Barta's bound for the XXZ model on a polyhedron of 14 triangles and 6 pentagons

For 18 spins 1/2, H = Σ (−SᵢˣSⱼˣ − SᵢʸSⱼʸ − 0.5 SᵢᶻSⱼᶻ) over 36 bonds: the path 1–2–…–18, 1–3, 1–7, 1–8, 2–11, 2–18, 3–5, 4–15, 4–17, 5–13, 6–9, 6–13, 7–9, 8–10, 10–12, 11–18, 12–14, 14–16, 15–17, 16–18. Bound the lowest energy E with total Sᶻ = 0, and the step from E to the lowest energy with Sᶻ = 1.

Bounds are rounded outwards (lower ones down, upper ones up) unless marked “about”, and the stars' minima are rounded down. Errors and the step's range come from the printed bounds.

Every exchange element is −1/2, though the graph has odd loops, so E ≥ min Hψ/ψ for any ψ > 0 on the 48,620 configurations with 9 spins down. If a counts antiparallel bonds, ψ = 1 has Hψ/ψ = −4.5 − 0.25a. As a is at most 24 and averages 36×2×9×9/(18×17) = 324/17, −10.5 ≤ E ≤ −9.264.

Take ψ = tᵃ with t = 1.05. Exchanging an antiparallel bond's spins adds −½t^(the change in a) to the diagonal energy. The worst configuration at each a:
a | configurations | down spins of the worst | Hψ/ψ
24 | 3116 | {2,4…8,11,14,16} | 1.5 − ½(12 + 12t⁻²) ≥ −9.943
22 | 9276 | {2,3,4,6,7,10,11,14,15} | 1 − ½(5t² + 10 + 7t⁻²) ≥ −9.931
20 | 13,812 | {2,3,4,6,9,10,11,14,15} | 0.5 − ½(10t² + 8 + 2t⁻²) ≥ −9.920
18 | 11,584 | {2,3,4,6,9,10,11,12,15} | −½(2t⁴ + 9t² + 6 + t⁻²) ≥ −9.631
16 | 6936 | {2…6,9,10,11,15} | −0.5 − ½(3t⁴ + 12t² + 1) ≥ −9.439
14 | 2820 | {1,3,4,5,8,10,12,13,14} | −1 − ½(6t⁴ + 8t²) ≥ −9.057
12 | 944 | {1…5,8,10,11,12} | −1.5 − ½(8t⁴ + 4t²) ≥ −8.568
10 | 96 | {1…8,13} | −2 − ½(7t⁴ + 2t² + 1) ≥ −7.857
8 | 36 | {1…9} | −2.5 − ½(8t⁴) ≥ −7.363
So E ≥ −9.943. Raising t worsens the row a = 20, and lowering it a = 24. Numerically, those values of a hold 31% and 14% of the true state's weight.

For comparison, a star of d bonds with Sᶻ = m has its lowest level at −Δ/4 − ½√((d+1)²/4 + (Δ² − 1)m²) if |m| ≤ (d − 1)/2, where Δ = −0.5 is the zz coupling. Its polarized states, at Δd/4, lie higher. H is half the sum of the stars of 4 bonds around every site, with the minima 0.125 − ½√(2.5² − 0.75×0.5²), so E ≥ ½(−18×1.107) = −9.963.

The eigenvector certifies −9.46777 ≤ E ≤ −9.46776. Barta's and Rayleigh's bounds, each optimized, with parameters counted after symmetry and errors relative to that upper end:
  tᵃ (1 parameter): −9.930 (4.9%) and −9.436 (0.34%)
  a factor per bond (4 parameters): −9.930 (4.9%) and −9.439 (0.30%)
  + pairs at distance 2 (11 parameters, 0.2 s): −9.612 (1.5%) and −9.4652 (0.027%)
  + all pairs (16 parameters, 0.5 s): −9.503 (0.37%) and −9.46770 (<0.001%)
Rayleigh's best t is about 1.095, and at its unrounded value Barta's bound is about −10.4.

With 8 spins down, such functions give [−9.448, −9.40394]. So by them alone the step lies between −9.448 + 9.4677 = 0.0197 and −9.40394 + 9.503 = 0.09906. That sector's eigenvector certifies [−9.40405, −9.40404], and the two eigenvectors narrow the difference to [0.06371, 0.06373].